When does a star of 30 + 3 + 2 relativistic bosons with masses 1, 2 and 6 collapse?

In the 3D continuum, H = Σ √(pᵢ² + mᵢ²) − GΣ mᵢmⱼ/rᵢⱼ, with ħ = c = 1. The bosons are 30 of mass 1 (A), 3 of mass 2 (B) and 2 of mass 6 (C). Bound G*, the coupling beyond which H has no lower bound.

Final and intermediate bounds are rounded outwards (lower ones down, upper ones up), with each t rounded up. Gaps come from the printed bounds.

1. Sharing out the pairs. By Kato's inequality, √(p² + m²) ≥ |p| ≥ 2/(πr) about any point. Split each pair's attraction between its two ends, and call a particle's total its load. Then H ≥ 0 if G times every load is at most 2/π. In units of G, the strengths total 435 for AA, 12 for BB, 36 for CC, 180 for AB, 360 for AC and 72 for BC.
Split evenly, each A carries (435 + 0.5·180 + 0.5·360)/30 = 23.5, B carries (12 + 0.5·180 + 0.5·72)/3 = 46 and C carries (36 + 0.5·360 + 0.5·72)/2 = 126. So G* ≥ 2/(π·126) ≥ 0.00505.
If A takes 0.8 of AB, A takes all of AC and B takes 0.63 of BC, each A carries (435 + 0.8·180 + 360)/30 = 31.3, B carries (12 + 0.2·180 + 0.63·72)/3 = 31.12 and C carries (36 + 0.37·72)/2 = 31.32. So G* ≥ 2/(π·31.32) ≥ 0.02032.

2. A collapsing state. √(p² + m²) ≤ |p| + m, and e^(−ar) has ⟨|p|⟩ = 8a/(3π). Clouds from e^(−ar) and e^(−br) have ⟨1/r₁₂⟩ = ab(a² + 3ab + b²)/(a + b)³, which is 5a/8 at a = b. Put A in e^(−λr), B in e^(−2λr) and C in e^(−4λr). The kinetic energy is at most the rest mass plus 352λ/(3π). The attraction is Gλ times 435·5·1/8 + 12·5·2/8 + 36·5·4/8 + 180·2·(1² + 3·2 + 2²)/3³ + 360·4·(1² + 3·4 + 4²)/5³ + 72·2·4·(2² + 3·2·4 + 4²)/6³ ≥ 974.95. If that wins, ⟨H⟩ → −∞ as λ grows, so G* ≤ 352/(3π·974.95) ≤ 0.03831.

Result: 0.02032 ≤ G* ≤ 0.03831. Relative to the upper bound, 0.03831, the gaps are 86.8% (even split) and 47.0% (tuned split).

Below collapse, use √(p² + m²) ≥ t|p| + m√(1 − t²) with t ≥ πG·load/2, so that t|p| cancels each load. From above, ⟨√(p² + m²)⟩ ≤ √(⟨p²⟩ + m²). At G = 0.01, t = 0.492, 0.489, 0.492 puts the lowest energy above 30·√(1 − 0.492²) + 6·√(1 − 0.489²) + 12·√(1 − 0.492²) ≥ 41.79. Step 2's state at λ = 0.24 puts it below 30·√(0.24² + 1²) + 3·√(0.48² + 2²) + 2·√(0.96² + 6²) − 0.01·0.24·974.95 ≤ 46.84, against the rest mass 48.

Second case. The bosons are 30 of mass 2 (A), 3 of mass 3 (B) and 2 of mass 4 (C).

1. Sharing out the pairs. In units of G, the strengths total 1740 for AA, 27 for BB, 16 for CC, 540 for AB, 480 for AC and 72 for BC.
Split evenly, each A carries (1740 + 0.5·540 + 0.5·480)/30 = 75, B carries (27 + 0.5·540 + 0.5·72)/3 = 111 and C carries (16 + 0.5·480 + 0.5·72)/2 = 146. So G* ≥ 2/(π·146) ≥ 0.00436.
If A takes 0.59 of AB, A takes 0.84 of AC and B takes none of BC, each A carries (1740 + 0.59·540 + 0.84·480)/30 = 82.06, B carries (27 + 0.41·540)/3 = 82.8 and C carries (16 + 0.16·480 + 72)/2 = 82.4. So G* ≥ 2/(π·82.8) ≥ 0.00768.

2. A collapsing state. Put A in e^(−3λr), B in e^(−4λr) and C in e^(−5λr). The kinetic energy is at most the rest mass plus 896λ/(3π). The attraction is Gλ times 1740·5·3/8 + 27·5·4/8 + 16·5·5/8 + 540·3·4·(3² + 3·3·4 + 4²)/7³ + 480·3·5·(3² + 3·3·5 + 5²)/8³ + 72·4·5·(4² + 3·4·5 + 5²)/9³ ≥ 5842.8. If that wins, ⟨H⟩ → −∞ as λ grows, so G* ≤ 896/(3π·5842.8) ≤ 0.01628.

Result: 0.00768 ≤ G* ≤ 0.01628. Relative to the upper bound, 0.01628, the gaps are 73.2% (even split) and 52.8% (tuned split).

At G = 0.005, t = 0.645, 0.651, 0.648 puts the lowest energy above 60·√(1 − 0.645²) + 9·√(1 − 0.651²) + 8·√(1 − 0.648²) ≥ 58.77. Step 2's state at λ = 0.19 puts it below 30·√(0.57² + 2²) + 3·√(0.76² + 3²) + 2·√(0.95² + 4²) − 0.005·0.19·5842.8 ≤ 74.35, against the rest mass 77.

Third case. The bosons are 30 of mass 2 (A), 3 of mass 3 (B) and 2 of mass 10 (C).

1. Sharing out the pairs. In units of G, the strengths total 1740 for AA, 27 for BB, 100 for CC, 540 for AB, 1200 for AC and 180 for BC.
Split evenly, each A carries (1740 + 0.5·540 + 0.5·1200)/30 = 87, B carries (27 + 0.5·540 + 0.5·180)/3 = 129 and C carries (100 + 0.5·1200 + 0.5·180)/2 = 395. So G* ≥ 2/(π·395) ≥ 0.001611.
If A takes 0.57 of AB, A takes all of AC and B takes 0.35 of BC, each A carries (1740 + 0.57·540 + 1200)/30 ≤ 108.3, B carries (27 + 0.43·540 + 0.35·180)/3 = 107.4 and C carries (100 + 0.65·180)/2 = 108.5. So G* ≥ 2/(π·108.5) ≥ 0.005867.

2. A collapsing state. Put A in e^(−2λr), B in e^(−3λr) and C in e^(−6λr). The kinetic energy is at most the rest mass plus 648λ/(3π). The attraction is Gλ times 1740·5·2/8 + 27·5·3/8 + 100·5·6/8 + 540·2·3·(2² + 3·2·3 + 3²)/5³ + 1200·2·6·(2² + 3·2·6 + 6²)/8³ + 180·3·6·(3² + 3·3·6 + 6²)/9³ ≥ 5981.6. If that wins, ⟨H⟩ → −∞ as λ grows, so G* ≤ 648/(3π·5981.6) ≤ 0.011495.

Result: 0.005867 ≤ G* ≤ 0.011495. Relative to the upper bound, 0.011495, the gaps are 86.0% (even split) and 49.0% (tuned split).

At G = 0.004, t = 0.681, 0.675, 0.682 puts the lowest energy above 60·√(1 − 0.681²) + 9·√(1 − 0.675²) + 20·√(1 − 0.682²) ≥ 65.20. Step 2's state at λ = 0.33 puts it below 30·√(0.66² + 2²) + 3·√(0.99² + 3²) + 2·√(1.98² + 10²) − 0.004·0.33·5981.6 ≤ 85.16, against the rest mass 89.